Bounding an observable with 2-RDM conditions: 8 electrons in 7 orbitals of [CH₂=CHCH₂···H···NO]⁻ with H1 1.13 Å from C2 and 1.76 Å from N

The reacting complex [CH₂=CHCH₂···H···NO]⁻, with H1 1.13 Å from C2 and 1.76 Å from N, in a straight line. Bond lengths in Å: N–O 1.20. We keep 8 electrons in 7 atom-centred combinations of RHF/6-31G orbitals, and freeze the other 32. They are 1 = sp(N→O), 2 = sp(O→N), 3 = s(H1), 4 = sp(C2→H1), 5 = p(N), 6 = p(O), 7 = p′(N).

H = Σ h_pq E_pq + ½ Σ (pq|rs)(E_pq E_rs − δ_qr E_ps), where E_pq = a_p†a_q + b_p†b_q, and a and b annihilate up and down electrons. Our bounds are for this finite model, defined by these rounded integrals, with h_pq = h_qp, (pq|rs) = (qp|rs) = (rs|pq) and all others zero. Repulsion integrals under 3 were replaced by their mean field. All energies are in millihartree.
h11 = −3730, h22 = −3804, h33 = −2224, h44 = −1913, h55 = −3283, h66 = −3129, h77 = −3224, h12 = −769, h13 = 26, h14 = −32, h17 = 23, h23 = 24, h24 = −34, h27 = 19, h34 = −386, h35 = −3, h37 = 65, h45 = 1, h47 = 17, h56 = −97
(11|11) = 943, (11|22) = 613, (11|33) = 302, (11|44) = 198, (11|55) = 725, (11|66) = 463, (11|77) = 702, (22|22) = 1094, (22|33) = 238, (22|44) = 170, (22|55) = 456, (22|66) = 802, (22|77) = 444, (33|33) = 843, (33|44) = 480, (33|55) = 309, (33|66) = 217, (33|77) = 328, (44|44) = 739, (44|55) = 202, (44|66) = 160, (44|77) = 208, (55|55) = 734, (55|66) = 379, (55|77) = 642, (66|66) = 794, (66|77) = 363, (77|77) = 698
(12|12) = 18, (15|15) = 71, (16|16) = 4, (17|17) = 66, (26|26) = 81, (34|34) = 13, (35|35) = 3, (37|37) = 6, (56|56) = 6, (57|57) = 37
(11|12) = 35, (11|14) = 6, (11|17) = 4, (11|23) = −5, (11|24) = 4, (11|34) = −9, (11|37) = 24, (11|47) = −17, (11|56) = −13, (22|12) = 25, (22|14) = 6, (22|23) = −3, (22|27) = −6, (22|34) = −4, (22|37) = 9, (22|47) = −8, (22|56) = −16, (33|17) = −18, (33|23) = 4, (33|27) = −4, (33|34) = 24, (33|37) = 7, (33|56) = −3, (44|17) = −9, (44|24) = −4, (44|37) = 8, (44|47) = −3, (55|12) = 8, (55|23) = −5, (55|24) = 4, (55|34) = −9, (55|37) = 17, (55|47) = −13, (55|56) = −17, (66|12) = 3, (66|14) = 5, (66|27) = −4, (66|37) = 5, (66|47) = −5, (66|56) = −19, (77|12) = 8, (77|13) = 4, (77|17) = 5, (77|23) = −5, (77|24) = 4, (77|34) = −8, (77|37) = 16, (77|47) = −14, (77|56) = −15
(12|56) = 6, (13|17) = 6, (14|17) = −3, (15|16) = 7, (15|25) = 4, (15|26) = 20, (15|35) = −6, (15|45) = 5, (16|25) = 3, (16|26) = 6, (17|27) = 4, (17|47) = 4, (25|26) = 3

We want two-sided bounds on A = E67, the bond order between p′(N) and p(O), in the lowest singlet. Which conditions matter for it? The variational 2-RDM (two-electron reduced density matrix) lower bound, or bootstrap, is a semidefinite program. Its unknowns are the one- and two-body moments (expectation values), and it minimizes ⟨H⟩ under conditions that the true state meets. The moments that it finds, the minimizer, need not be those of any state. They can be taken real, and averaged over spin rotations. We start with the sum rules ⟨N⟩ = 8, ⟨E_pq N⟩ = 8⟨E_pq⟩ and ⟨S²⟩ = 0, and with ⟨O†O⟩ ≥ 0 for every O that removes two electrons (the P condition), adds two (Q) or moves one (G). To bound A, we minimize ⟨A⟩ or ⟨−A⟩ instead, with the ceiling ⟨H⟩ ≤ −15269.68, which is just above the energy of the trial state. At each step we try further conditions, going on to larger ones, up to a limit, if none gains much. We shortlist them by their results, and from that list keep the cheapest that narrows the range at least three quarters as much as the best. Tables also give the gain in the energy bound.

For orbital 1, say, α1 = a1†a1, β1 = b1†b1, α1′ = 1 − α1, n1 = E11, m1 = 2 − n1, q1 = n1 − 1, S1 is its spin, and s1 projects on single occupation. A configuration lists the number of electrons in each orbital. We compare with a trial state, here the lowest singlet eigenvector, at −15269.687. Its main configurations, with their weights rounded down, are 1111112 16.0%, 1102112 11.2%, 0211112 10.3%, 1111022 9.5%, 0202112 7.0%, 1102022 6.2%. Numbers are computed in floating point unless they are called proved. Proved bounds are rounded outwards. Unproved energies and gains can be off by 1 in their last digit, as we round them so that they add up. Working uses the printed numbers, an expectation value given without working uses the unrounded moments, and a 0 may be a small number rounded.

The trial state has ⟨A⟩ = 0.0037. Adding λA to H, made Hermitian, would change its energy by λ⟨A⟩ − ½χλ² to second order, with χ = 2.2 per hartree. So actual states with a small extra energy g can shift ⟨A⟩ by about √(2χg). P, Q and G bound the energy by −15275.761, which is g = 6.081 below the ceiling, and that suggests a range of ±0.1636. Diagonalizing H + λA for all λ shows that actual singlet states within that g shift it by −0.1630 and +0.1628 at most.

Step 1. The range is −0.1584 to 0.1656, a width of 0.3240. We always look at the end that is further from the trial state's value. Here that is the lower end, the minimizer of ⟨A⟩. We show a few of the moments, rounded, in units of 10⁻⁴. We mostly pick ones that differ a lot from the trial state's, or that A or a test below depends on.
moment | meaning | trial state | minimizer
q5 | excess electrons in p(N) | −2684 | −2156
S2·S5 | spin correlation of sp(O→N) and p(N) | −189 | −266
S5·S7 | spin correlation of p(N) and p′(N) | 16 | −160
S6·S7 | spin correlation of p(O) and p′(N) | −17 | −193
E53 | an electron from s(H1) to p(N) | 34 | −262
E67 | an electron from p′(N) to p(O) | 37 | −1584
E17² | a pair from p′(N) to sp(N→O) | −194 | −430
Against the trial state, the minimizer changes the terms of H that move no electrons by −12.09. Among the others, it saves most on moving a pair from p′(N) to sp(N→O) (−1.55), then an electron from p′(N) to s(H1) (−1.07), then two electrons from sp(N→O) and sp(O→N) to p(N) and p(O) (−0.54).

In the first two steps we search separately for broken equations ⟨[H, E_pq]⟩ = 0, and may reserve a numbered test for one of them, even if other kinds of test promise more. To find the other numbered tests, we scan thousands of simple inequalities at the minimizer, and pick a few that it breaks, favouring short ones with a large estimated gain.

(1) An eigenstate's energy doesn't change to first order when p(N) is rotated into p′(N), so ⟨[H, E75]⟩ = 0. We write out the commutator's largest terms, with the moments as plain numbers, and add the others last.
⟨[H, E75]⟩ = ⟨161 E67 + 151 E53 + 15 E57 + 19 E67n6 − 43 E54 − 6 E67E56 − 16 E57q6 + …⟩ = 161(−0.1584) + 151(−0.0262) + 15(0.2134) + 19(−0.1135) − 43(0.0455) − 6(−0.3187) − 16(0.114) + (−2.31) ≈ −32.59, which is impossible.

(2) X = α1 + α2 − β5 takes integer values, so X(X − 1) ≥ 0.
⟨½X(X − 1)⟩ = ⟨β5 + α1α2 − α1β5 − α2β5⟩ = 3922 + 13 − 1428 − 2514 = −7, which is impossible. The trial state gives 7.7.

(3) X = q5 + q6, the electrons in p(N) and p(O) less 2, takes integer values, so X² ≥ X.
⟨X⟩ = ⟨q5 + q6⟩ = −2156 + 2695 = 539
⟨X²⟩ = ⟨2 − s5 − s6 + 2 q5q6⟩ = 20000 − 6280 − 6213 + 2(−3498) = 511
⟨½X(X − 1)⟩ = ½(511) − ½(539) = −14, which is impossible. The trial state gives 34.

Erdahl's T1 condition is ⟨O†O + OO†⟩ ≥ 0 for any sum O of products of three annihilators. The three-body terms cancel. T2 is like T1, but for products of a creator followed by two annihilators. T2′ extends T2 by letting each of its two squares add its own single annihilators, on any of the same orbitals, to O. Braces limit O to some orbitals. Three sets in braces give the orbitals for each of O's three factors. Doublet or quartet limits O to that spin. We can ask that a few orbitals have a positive reduced density matrix, with only the electron numbers and spins that the other orbitals can complete. Its higher moments are new unknowns, shared with any other condition on those orbitals. A triangle inequality says that the probabilities of an occupation pattern on three spin orbitals and of its opposite have a nonnegative sum. The Brillouin conditions are ⟨[H, E_pq]⟩ = 0, which holds in any eigenstate.
A condition's cost is its number of Lagrange multipliers: one for an equation or inequality, and r(r + 1)/2 for each spin block with r rows, which makes 3724 for P, Q and G.
To search for good orbitals for a type of condition, we estimate the gains of many choices for the end that we look at, solve with up to three of the most promising, and list the best for that end. Other candidates may just take the orbitals of a numbered test. In all we solve with 18 conditions, and list 10.
condition | cost | energy gain | least ⟨A⟩ | greatest ⟨A⟩ | width
(2) alone | 1 | 0.085 | −0.1577 | 0.1649 | 0.3226
(1) alone | 1 | 0.000 | −0.0504 | 0.0576 | 0.1080
(3) for every choice of orbitals | 21 | 0.035 | −0.1578 | 0.1649 | 0.3227
Brillouin conditions | 21 | 0.000 | −0.0197 | 0.0270 | 0.0467
T2′ on {1,2} | 81 | 0.000 | −0.1584 | 0.1656 | 0.3240
(2) for every choice of orbitals | 105 | 0.085 | −0.1577 | 0.1649 | 0.3226
density matrix of {1,2,7} | 105 | 0.728 | −0.1510 | 0.1583 | 0.3093
doublet T1 on {4,7}{1,3,4}{1,3,7} | 171 | 0.910 | −0.1469 | 0.1550 | 0.3019
T1 on {1,3,4,7} | 220 | 0.996 | −0.1457 | 0.1542 | 0.2999
all triangle inequalities | 728 | 0.132 | −0.1574 | 0.1647 | 0.3221
The Brillouin conditions close 0% of the energy gap, but 86% of the range. We keep (1) alone.

Step 2. We look at the lower end, the minimizer of ⟨A⟩.
moment | meaning | trial state | minimizer
S4·S6 | spin correlation of sp(C2→H1) and p(O) | 15 | −54
E63 | an electron from s(H1) to p(O) | 10 | 324
E65 | an electron from p(N) to p(O) | 8843 | 8697
E67 | an electron from p′(N) to p(O) | 37 | −504
E17² | a pair from p′(N) to sp(N→O) | −194 | −444

(4) An eigenstate's energy doesn't change to first order when s(H1) is rotated into p(O), so ⟨[H, E63]⟩ = 0.
⟨[H, E63]⟩ = ⟨−980 E63 + 400 E64 + 577 E63n6 − 320 E63q4 + 626 E63m3 − 178 E53 − 146 E67 + …⟩ = −980(0.0324) + 400(−0.0777) + 577(0.0246) − 320(0.0389) + 626(0.0194) − 178(0.0653) − 146(−0.0504) + (−2.23) ≈ −55.44, which is impossible.

(5) This tests the amplitude for moving an electron from p(N) to p(O) with the T2 operators u = b5†a1a2 and v = b6†a1a2, writing (u,v) for ⟨u†v + vu†⟩.
(u,u) = ⟨α1α2β5′ + α1′α2′β5⟩ = ⟨β5 + α1α2 − α1β5 − α2β5⟩ = 3777 + 13 − 1359 − 2439 = −8, which is already impossible
(v,v) = ⟨α1α2β6′ + α1′α2′β6⟩ = ⟨β6 + α1α2 − α1β6 − α2β6⟩ = 6322 + 13 − 2929 − 3400 = 6
(u,v) = ⟨b6†b5 − b6†b5α1 − b6†b5α2⟩ = 4349 − 1764 − 2568 = 17
For O = u − v, (O,O) = −8 + 6 − 2(17) = −36, which is impossible. The trial state gives 15.9.

We solve with 14 conditions, and list 7.
condition | cost | energy gain | least ⟨A⟩ | greatest ⟨A⟩ | width
(4) alone | 1 | 0.000 | −0.0315 | 0.0388 | 0.0703
Brillouin conditions | 21 | 0.000 | −0.0197 | 0.0270 | 0.0467
T1 on {1,2,6,7} | 220 | 0.396 | −0.0485 | 0.0557 | 0.1042
doublet T1 on {1,2,5,7}{1,2,5,7}{2,5,6,7} | 666 | 1.051 | −0.0456 | 0.0528 | 0.0984
doublet T2 on {3,4,5,6,7}†{1,2}{1,2,3} | 820 | 0.492 | −0.0478 | 0.0550 | 0.1028
density matrix of {1,2,5,7} | 902 | 1.780 | −0.0412 | 0.0485 | 0.0897
density matrix of {1,2,5,6} | 902 | 1.191 | −0.0437 | 0.0512 | 0.0949
We keep the Brillouin conditions.

Step 3. We look at the lower end, the minimizer of ⟨A⟩.
moment | meaning | trial state | minimizer
q4m7 | excess electrons in sp(C2→H1) times holes in p′(N) | 502 | 558
S1·S2 | spin correlation of sp(N→O) and sp(O→N) | −4053 | −4113
S6·S7 | spin correlation of p(O) and p′(N) | −17 | −141
E67 | an electron from p′(N) to p(O) | 37 | −197
E17² | a pair from p′(N) to sp(N→O) | −194 | −470

(6) X = α1 + α2 + β3 + β4 − β7′ − 1 takes integer values, so X(X − 1) ≥ 0.
⟨½X(X − 1)⟩ = ⟨1 − α1 − α2 − β3 − β4 + 2 β7′ + α1α2 + α1β3 + α1β4 − α1β7′ + α2β3 + α2β4 − α2β7′ + β3β4 − β3β7′ − β4β7′⟩ = −6, which is impossible. The trial state gives 16.2.

(7) This tests the amplitude for moving an electron from sp(N→O) to s(H1) with the T1 operators u = a3a4a7 and v = a1a4a7.
(u,u) = ⟨α3α4α7 + α3′α4′α7′⟩ = ⟨α7′ + α3α4 − α3α7′ − α4α7′⟩ = 545 + 417 − 479 − 486 = −3, which is already impossible
(v,v) = ⟨α1α4α7 + α1′α4′α7′⟩ = ⟨α7′ + α1α4 − α1α7′ − α4α7′⟩ = 545 + 2763 − 232 − 486 = 2590
(u,v) = ⟨a3†a1α4 − a3†a1α7′⟩ = −142 − (−6) = −136
For O = 18u + v, (O,O) = 324(−3) + 2590 + 36(−136) = −3278, which is impossible. The trial state gives 239.

The stability condition is ⟨[O†, [H, O]]⟩ ≥ 0 for every combination O of the E_pq, which keeps N and S and so can't lower the energy.
We solve with 22 conditions, and list 10. From a long list like this one we also drop some at random, but never the best of all for that end.
condition | cost | energy gain | least ⟨A⟩ | greatest ⟨A⟩ | width
(6) alone | 1 | 0.033 | −0.0196 | 0.0269 | 0.0465
density matrices of {1,2,5}, {1,2,6}, {1,2,7} and {3,4,5} | 420 | 1.436 | −0.0168 | 0.0242 | 0.0410
T2′ on {1,2,5,6,7}†{2}{1,7} | 520 | 0.231 | −0.0185 | 0.0259 | 0.0444
T1 on {1,2,5,6,7} | 875 | 1.575 | −0.0161 | 0.0235 | 0.0396
density matrix of {1,3,4,7} | 902 | 2.254 | −0.0172 | 0.0243 | 0.0415
stability condition | 1225 | 0.000 | −0.0197 | 0.0270 | 0.0467
density matrices of {1,2,5,6} and {1,2,5,7} | 1804 | 2.590 | −0.0132 | 0.0205 | 0.0337
T1 on {1,2,3,5,6,7} | 2695 | 1.989 | −0.0144 | 0.0218 | 0.0362
T2′ on {1,2,5,7} | 2928 | 1.419 | −0.0166 | 0.0239 | 0.0405
T2 on {1,2,3,5,6,7}†{1,5,6}{2,5,6} | 4236 | 1.197 | −0.0164 | 0.0238 | 0.0402
We keep the density matrices of {1,2,5,6} and {1,2,5,7}.

Step 4. We look at the lower end, the minimizer of ⟨A⟩. The unit is now 10⁻⁵.
moment | meaning | trial state | minimizer
S3·S7 | spin correlation of s(H1) and p′(N) | −3573 | −3905
S6·S7 | spin correlation of p(O) and p′(N) | −171 | −927
E37 | an electron from p′(N) to s(H1) | −30301 | −30726
E67 | an electron from p′(N) to p(O) | 370 | −1315
E56E37 | electrons from p(O) to p(N) and from p′(N) to s(H1) | −29286 | −31262

(8) This tests the amplitude for moving an electron from sp(N→O) to sp(C2→H1) with the T1 operators u = a3a4a7 and v = a1a3a7.
(u,u) = ⟨α3α4α7 + α3′α4′α7′⟩ = ⟨α7′ + α3α4 − α3α7′ − α4α7′⟩ = 4998 + 4095 − 4535 − 4511 = 47
(v,v) = ⟨α1α3α7 + α1′α3′α7′⟩ = ⟨α7′ + α1α3 − α1α7′ − α3α7′⟩ = 4998 + 16419 − 2206 − 4535 = 14676
(u,v) = ⟨−a4†a1α3 + a4†a1α7′⟩ = −1079 + 15 = −1064
For O = 15u + v, (O,O) = 225(47) + 14676 + 30(−1064) = −6669, which is impossible. The trial state gives 1566.

(9) This tests the amplitude for moving an electron from p′(N) to s(H1) with the T2 operators u = b5†a3a4, v = b6†a3a4 and w = b5†a4a7.
(u,u) = ⟨α3α4β5′ + α3′α4′β5⟩ = ⟨β5 + α3α4 − α3β5 − α4β5⟩ = 1985
(v,v) = ⟨α3α4β6′ + α3′α4′β6⟩ = ⟨β6 + α3α4 − α3β6 − α4β6⟩ = 2040
(w,w) = ⟨α4β5′α7 + α4′β5α7′⟩ = ⟨α4 − α4β5 − α4α7′ + β5α7′⟩ = 38699
(u,v) = ⟨b6†b5 − b6†b5α3 − b6†b5α4⟩ = −1635
(u,w) = ⟨−a3†a7α4 + a3†a7β5⟩ = 8778
(v,w) = ⟨a3†b5†b6a7⟩ = −8192
For O = 6u − 3v − 2w, (O,O) = 36(1985) + 9(2040) + 4(38699) − 36(−1635) − 24(8778) + 12(−8192) = −5500, which is impossible. The trial state gives 6182.

We solve with 26 conditions, and list 10.
condition | cost | energy gain | least ⟨A⟩ | greatest ⟨A⟩ | width
(9) alone | 1 | 0.034 | −0.0130 | 0.0203 | 0.0333
(8) with any coefficients | 3 | 0.152 | −0.0131 | 0.0204 | 0.0335
T1 on {3}{7}{1,4} | 13 | 0.152 | −0.0131 | 0.0204 | 0.0335
T2 on {5,6}†{4}{3,7} | 46 | 0.043 | −0.0129 | 0.0203 | 0.0332
density matrix of {3,4,7} | 105 | 0.808 | −0.0120 | 0.0193 | 0.0313
T1 on {3,4,5}{3,4,5,7}{3,4,6,7} | 685 | 0.511 | −0.0108 | 0.0181 | 0.0289
density matrix of {3,4,5,7} | 902 | 0.941 | −0.0101 | 0.0174 | 0.0275
T1 on {1,3,4,5,6,7} | 2695 | 1.456 | −0.0078 | 0.0152 | 0.0230
T2′ on {3,4,5,7} | 2928 | 0.709 | −0.0111 | 0.0184 | 0.0295
T2′ on {1,3,4,5}†{3,4,7}{1,3,4,5} | 4761 | 1.355 | −0.0091 | 0.0164 | 0.0255
We keep T1 on {1,3,4,5,6,7}.

Step 5. We look at the lower end, the minimizer of ⟨A⟩. The unit is now 10⁻⁴.
moment | meaning | trial state | minimizer
q5m7 | excess electrons in p(N) times holes in p′(N) | −84 | −12
S6·S7 | spin correlation of p(O) and p′(N) | −17 | −50
E37 | an electron from p′(N) to s(H1) | −3030 | −3054
E67 | an electron from p′(N) to p(O) | 37 | −78
E57² | a pair from p′(N) to p(N) | −585 | −661

Three-positivity is ⟨O†O⟩ ≥ 0 for every O with terms of degree one and three, with the three-body moments as new unknowns.
We solve with 15 conditions, and list 8.
condition | cost | energy gain | least ⟨A⟩ | greatest ⟨A⟩ | width
density matrices of {1,2,3}, {1,2,4}, {1,3,4} and {1,3,5} | 420 | 0.237 | −0.0073 | 0.0147 | 0.0220
density matrix of {2,5,6,7} | 902 | 0.483 | −0.0063 | 0.0136 | 0.0199
three-positivity on {1,2,4} | 1094 | 0.053 | −0.0077 | 0.0151 | 0.0228
stability condition | 1225 | 0.000 | −0.0078 | 0.0152 | 0.0230
quartet T2 on {2,3,4,5,7} | 1275 | 0.034 | −0.0076 | 0.0150 | 0.0226
quartet T2 on {2,3,4,5,6,7} | 4095 | 0.374 | −0.0066 | 0.0140 | 0.0206
all of T1 | 6958 | 0.495 | −0.0058 | 0.0132 | 0.0190
quartet T2 on {1,2,3,4,6,7}†{1,2,3,4,6,7}{2,3,4,5,6,7} | 8001 | 0.619 | −0.0056 | 0.0129 | 0.0185
We keep all of T1.

Step 6. We look at the lower end, the minimizer of ⟨A⟩.
moment | meaning | trial state | minimizer
q5m7 | excess electrons in p(N) times holes in p′(N) | −84 | −24
S6·S7 | spin correlation of p(O) and p′(N) | −17 | −39
E37 | an electron from p′(N) to s(H1) | −3030 | −3051
E67 | an electron from p′(N) to p(O) | 37 | −58
E17² | a pair from p′(N) to sp(N→O) | −194 | −227

We solve with 7 conditions, and list 6.
condition | cost | energy gain | least ⟨A⟩ | greatest ⟨A⟩ | width
density matrices of {1,2,3}, {1,2,4}, {1,3,4} and {3,4,7} | 420 | 0.295 | −0.0055 | 0.0128 | 0.0183
all triangle inequalities | 728 | 0.000 | −0.0058 | 0.0132 | 0.0190
stability condition | 1225 | 0.000 | −0.0058 | 0.0132 | 0.0190
quartet T2 on {3,4,5,6,7}†{1,3,4,5,6,7}{2,3,4,5,6,7} | 5565 | 0.255 | −0.0051 | 0.0124 | 0.0175
three-positivity on {2,5,6,7} | 5732 | 0.323 | −0.0046 | 0.0120 | 0.0166
T2′ on {1,2,3,4,5,6,7}†{3,5,7}{3,4,5,6} | 13951 | 0.398 | −0.0044 | 0.0118 | 0.0162
We keep three-positivity on {2,5,6,7}.

For comparison, we add whole conditions to P, Q and G in place of ours.
condition | cost | energy gap | width | width with the Brillouin conditions too
all of T1 | 6958 | 2.034 | 0.1888 | 0.0225
all of T2′ | 74781 | 0.125 | 0.0481 | 0.0048

For the conditions that we kept, the Lagrange multipliers write A and −A as constants plus terms with nonnegative expectation values (sum-of-squares certificates, too long to print). Rounding them and the trial state, checking in exact arithmetic and rounding the result outwards proves −0.0047 ≤ ⟨A⟩ ≤ 0.0121.